Proving Temple's hypothesis for ¹A₁g, ³E₁u and ¹E₁u in two electrons on six charges 5/4 (regular hexagon, R = 1.5 bohr)

Two electrons move in the continuum around fixed point charges: X(1), X(2), X(3), X(4), X(5) and X(6) go round a regular hexagon of side R, where R = 1.5. In atomic units Ĥ = h₁ + h₂ + 1/r₁₂, with h = −∇²/2 − (5/4)/r_X(1) − (5/4)/r_X(2) − (5/4)/r_X(3) − (5/4)/r_X(4) − (5/4)/r_X(5) − (5/4)/r_X(6). Energies omit the Coulomb energy among the centres, 6·(25/16)/1.5 + 6·(25/16)/2.598 + 3·(25/16)/3 ≈ 11.421. The point group is D6h, with X(1) at (1.50, 0, 0) and the others placed by symmetry. In each of the sectors ¹A₁g (totally symmetric), ³E₁u (transforming like x) and ¹E₁u, the levels are E₀ ≤ E₁ ≤ …, with each multiplet counted once. How much repulsion must a bound on E₁ keep for Temple's inequality to bound E₀?

Bounds are rounded outwards (lower ones and ρ down, upper ones up). Gaps and widths come from the printed numbers, and the gaps are rounded up.

For a normalized ψ of K symmetrized correlated Gaussians, λ = ⟨Ĥ⟩ is an upper bound and r = (Ĥ − λ)ψ is the residual. If λ < ρ ≤ E₁, then (Ĥ − E₀)(Ĥ − ρ) ≥ 0, which gives Temple's E₀ ≥ λ − ‖r‖²/(ρ − λ). Even with half its kinetic energy, h is certified to stay above −5.5. So with T the electrons' kinetic energy and any s > 0, Ĥ + c ≥ (T + s)/2 for c = 11 + s/2. Dividing the product by Ĥ + c discounts the residual's short wavelengths, and gives the weighted bound E₀ ≥ λ − μ(ρ + c)/(ρ − λ) for a certified μ ≥ 2⟨r|(T + s)⁻¹|r⟩. Both norms are rounded up far enough to cover the rounding of λ.

The states of h below −1.82 are counted by the eigenvalues above 1 of its Birman–Schwinger kernel. Expanding that in 1224 Sturmians, with a bound on the rest, shows that eigenvalue number 15 is at most 0.953, so there are only 14: 3×a₁g + 2×e₁u + e₂g + a₂u + b₁u + e₁g + b₂u. Gaussian orbitals |i⟩ approximate those, and 2×a₁g + e₁u + e₁g + b₁u + b₂u more allow for correlation. Bounds on their residuals prove h ≥ Σ eᵢ|i⟩⟨i| − 1.82(1 − P), where P projects on all 22. These are the main ones used below, with their radius about the centre of charge and their e:

orbital | √⟨r²⟩ | e
1a₁g | 1.42 | −4.368
1e₁u | 1.65 | −3.821
1e₂g | 1.88 | −3.031
2a₁g | 2.0 | −2.592
1b₁u | 2.1 | −2.329
2e₁u | 2.9 | −1.989
1b₂u | 2.5 | −1.888

Without repulsion a configuration has its bare energy, the sum of its e. A state with an electron outside P is only known to lie above −4.368 − 1.82 = −6.188, a ceiling on every bound from these orbitals. Bazley's projection restores part of the repulsion: by Cauchy–Schwarz, 1/r₁₂ is at least the operator that is (Q r₁₂ Q)⁻¹ on a set Q of configurations and 0 elsewhere, so that replacement lowers every level. A bound is set either by an eigenvalue of the matrix inside Q or by something left outside. Q starts from the lowest two configurations. Each later step adds the lowest one outside if that holds the bound down, and otherwise the one that gains most at that step. The first few give a certificate: with their bare energies D on a diagonal and a rounded matrix M ≥ Q r₁₂ Q, completing squares in D + M⁻¹ − x leaves as many negative ones as there are eigenvalues below x. That is done with the exact M⁻¹ and shown rounded, without terms under 0.0005, and rounding M and x can leave it a little below the table's row for the same configurations. The conclusions use each table's last row, and not these short certificates. Each table also shows how far below λ the two bounds on E₀ fall with that ρ, rounded up.

¹A₁g has 5·6/2 (a₁g⊗a₁g) + 3·4/2 (e₁u⊗e₁u) + 1·2/2 (e₂g⊗e₂g) + 1·2/2 (a₂u⊗a₂u) + 2·3/2 (b₁u⊗b₁u) + 2·3/2 (e₁g⊗e₁g) + 2·3/2 (b₂u⊗b₂u) = 32 configurations. With K = 64 (55 s), λ = −8.120516, ‖r‖² = 0.0566, s = 2, c = 12 and μ = 2.62×10⁻⁵.

added to Q | its bare energy | ρ set by | ρ | ρ − λ | Temple gap | weighted gap
nothing |  | (1e₁u)² | −7.642 | 0.478516 | 0.119 | 0.000239
(1a₁g)² | −4.368 − 4.368 = −8.736 | (1e₁u)² | −7.642 | 0.478516 | 0.119 | 0.000239
(1e₁u)² | −3.821 − 3.821 = −7.642 | Q's matrix | −7.087 | 1.033516 | 0.0548 | 0.000125
(1e₂g)² | −3.031 − 3.031 = −6.062 | Q's matrix | −7.054 | 1.066516 | 0.0531 | 0.000122
1e₁u 2e₁u | −3.821 − 1.989 = −5.810 | Q's matrix | −7.042 | 1.078516 | 0.0525 | 0.000121
(2a₁g)² | −2.592 − 2.592 = −5.184 | Q's matrix | −7.038 | 1.082516 | 0.0523 | 0.000121
(1b₁u)² | −2.329 − 2.329 = −4.658 | Q's matrix | −7.035 | 1.085516 | 0.0522 | 0.000120
all 32 |  | Q's matrix | −7.012 | 1.108516 | 0.0511 | 0.000118

Dropping the repulsion already gives ρ > λ. For the first three, with x = −7.055:

rows of M | rows of M⁻¹, to four decimals | diagonal of D + M⁻¹ − x
1.853  −0.587  −0.077 | 0.6013  0.1864  0.0618 | −1.0797
−0.587  2.077  −0.555 | 0.1864  0.5707  0.1366 | −0.0163
−0.077  −0.555  2.424 | 0.0618  0.1366  0.4458 | 1.4388

The quadratic form is about 1.439(v₃ + 0.043v₁ + 0.095v₂)² − 1.082(v₁ − 0.167v₂)² + 0.0008v₂². Outside Q nothing is below 1a₁g 2a₁g at −6.960, so E₁ ≥ −7.055, against the table's −7.054.

³E₁u has 5·3 (a₁g⊗e₁u) + 3·1 (e₁u⊗e₂g) + 1·2 (e₂g⊗b₁u) + 1·2 (e₂g⊗b₂u) + 1·2 (a₂u⊗e₁g) = 24 configurations. With K = 64 (50 s), λ = −7.741389, ‖r‖² = 0.0802, s = 2, c = 12 and μ = 7.71×10⁻⁵.

added to Q | its bare energy | ρ set by | ρ | ρ − λ | Temple gap | weighted gap
nothing |  | 1e₁u 1e₂g | −6.852 | 0.889389 | 0.0902 | 0.000447
1a₁g 1e₁u | −4.368 − 3.821 = −8.189 | 1e₁u 1e₂g | −6.852 | 0.889389 | 0.0902 | 0.000447
1e₁u 1e₂g | −3.821 − 3.031 = −6.852 | 1e₁u 2a₁g | −6.413 | 1.328389 | 0.0604 | 0.000325
1e₁u 2a₁g | −3.821 − 2.592 = −6.413 | Q's matrix | −6.406 | 1.335389 | 0.0601 | 0.000323
1e₂g 1b₁u | −3.031 − 2.329 = −5.360 | Q's matrix | −6.396 | 1.345389 | 0.0597 | 0.000322
1e₂g 1b₂u | −3.031 − 1.888 = −4.919 | Q's matrix | −6.389 | 1.352389 | 0.0594 | 0.000320
1e₂g 2e₁u | −3.031 − 1.989 = −5.020 | Q's matrix | −6.385 | 1.356389 | 0.0592 | 0.000320
all 24 |  | Q's matrix | −6.380 | 1.361389 | 0.0590 | 0.000319

Dropping the repulsion already gives ρ > λ. For the first three, with x = −6.41:

rows of M | rows of M⁻¹, to four decimals | diagonal of D + M⁻¹ − x
2.44  −0.40  −0.47 | 0.4356  0.0680  0.0758 | −1.3434
−0.40  2.34  0.20 | 0.0680  0.4409  −0.0223 | −0.0011
−0.47  0.20  2.52 | 0.0758  −0.0223  0.4127 | 0.4097

The quadratic form is about −1.343(v₁ − 0.051v₂ − 0.056v₃)² + 0.414(v₃ − 0.045v₂)² + 0.0015v₂². Outside Q nothing is below 1a₁g 2e₁u at −6.357, so E₁ ≥ −6.41, against the table's −6.406.

¹E₁u has 5·3 (a₁g⊗e₁u) + 3·1 (e₁u⊗e₂g) + 1·2 (e₂g⊗b₁u) + 1·2 (e₂g⊗b₂u) + 1·2 (a₂u⊗e₁g) = 24 configurations. With K = 64 (50 s), λ = −7.460647, ‖r‖² = 0.111, s = 2, c = 12 and μ = 0.000121.

added to Q | its bare energy | ρ set by | ρ | ρ − λ | Temple gap | weighted gap
nothing |  | 1e₁u 1e₂g | −6.852 | 0.608647 | 0.183 | 0.001024
1a₁g 1e₁u | −4.368 − 3.821 = −8.189 | 1e₁u 1e₂g | −6.852 | 0.608647 | 0.183 | 0.001024
1e₁u 1e₂g | −3.821 − 3.031 = −6.852 | 1e₁u 2a₁g | −6.413 | 1.047647 | 0.106 | 0.000646
1e₁u 2a₁g | −3.821 − 2.592 = −6.413 | 1a₁g 2e₁u | −6.357 | 1.103647 | 0.101 | 0.000619
1a₁g 2e₁u | −4.368 − 1.989 = −6.357 | Q's matrix | −6.356 | 1.104647 | 0.101 | 0.000619
1e₂g 1b₁u | −3.031 − 2.329 = −5.360 | Q's matrix | −6.336 | 1.124647 | 0.0987 | 0.000610
1e₂g 1b₂u | −3.031 − 1.888 = −4.919 | Q's matrix | −6.330 | 1.130647 | 0.0982 | 0.000607
all 24 |  | Q's matrix | −6.316 | 1.144647 | 0.0970 | 0.000601

Dropping the repulsion already gives ρ > λ. For the first three, with x = −6.357:

rows of M | rows of M⁻¹, to four decimals | diagonal of D + M⁻¹ − x
1.597  −0.529  0.042 | 0.6785  0.1586  0.0083 | −1.1535
−0.529  2.279  −0.297 | 0.1586  0.4835  0.0608 | −0.0115
0.042  −0.297  2.254 | 0.0083  0.0608  0.4515 | 0.3955

The quadratic form is about −1.154(v₁ − 0.137v₂ − 0.007v₃)² + 0.396(v₃ + 0.156v₂)² + 0.0006v₂². Outside Q nothing is below 1a₁g 2e₁u at −6.357, so E₁ ≥ −6.357.

Below, E₀ is enclosed by λ and the smallest gap. Separate Ritz calculations bound E₁ from above. The width of E₀'s enclosure is given relative to the ionization energy (the ion's ground energy, from a separate trial function, less this level's upper bound: −4.367 + 8.120 = 3.753 for ¹A₁g, −4.367 + 7.741 = 3.374 for ³E₁u, −4.367 + 7.460 = 3.093 for ¹E₁u).

sector | leading configurations of E₀ → E₁ (uncertified) | E₀ | width | E₁ | E₁ − E₀
¹A₁g | (1a₁g)² (95%) → (1e₁u)² (91%) | [−8.120634, −8.120516] | 0.0031% | [−7.012, −6.953] | [1.108, 1.168]
³E₁u | 1a₁g 1e₁u (99%) → 1e₁u 1e₂g (98%) | [−7.741708, −7.741389] | 0.0095% | [−6.38, −6.346] | [1.361, 1.396]
¹E₁u | 1a₁g 1e₁u (94%) → 1e₁u 1e₂g (84%) | [−7.461248, −7.460647] | 0.019% | [−6.316, −6.240] | [1.144, 1.222]

The second Ritz value of ψ's Gaussians, −6.330 in ³E₁u and −6.212 in ¹E₁u, is above E₁ and would be a false ρ. The lowest triplet is ³E₁u, as the same methods give ³A₂g ≥ −7.160, ³E₂g ≥ −6.929, ³A₂u ≥ −6.734 and at least −6.498 in every other sector.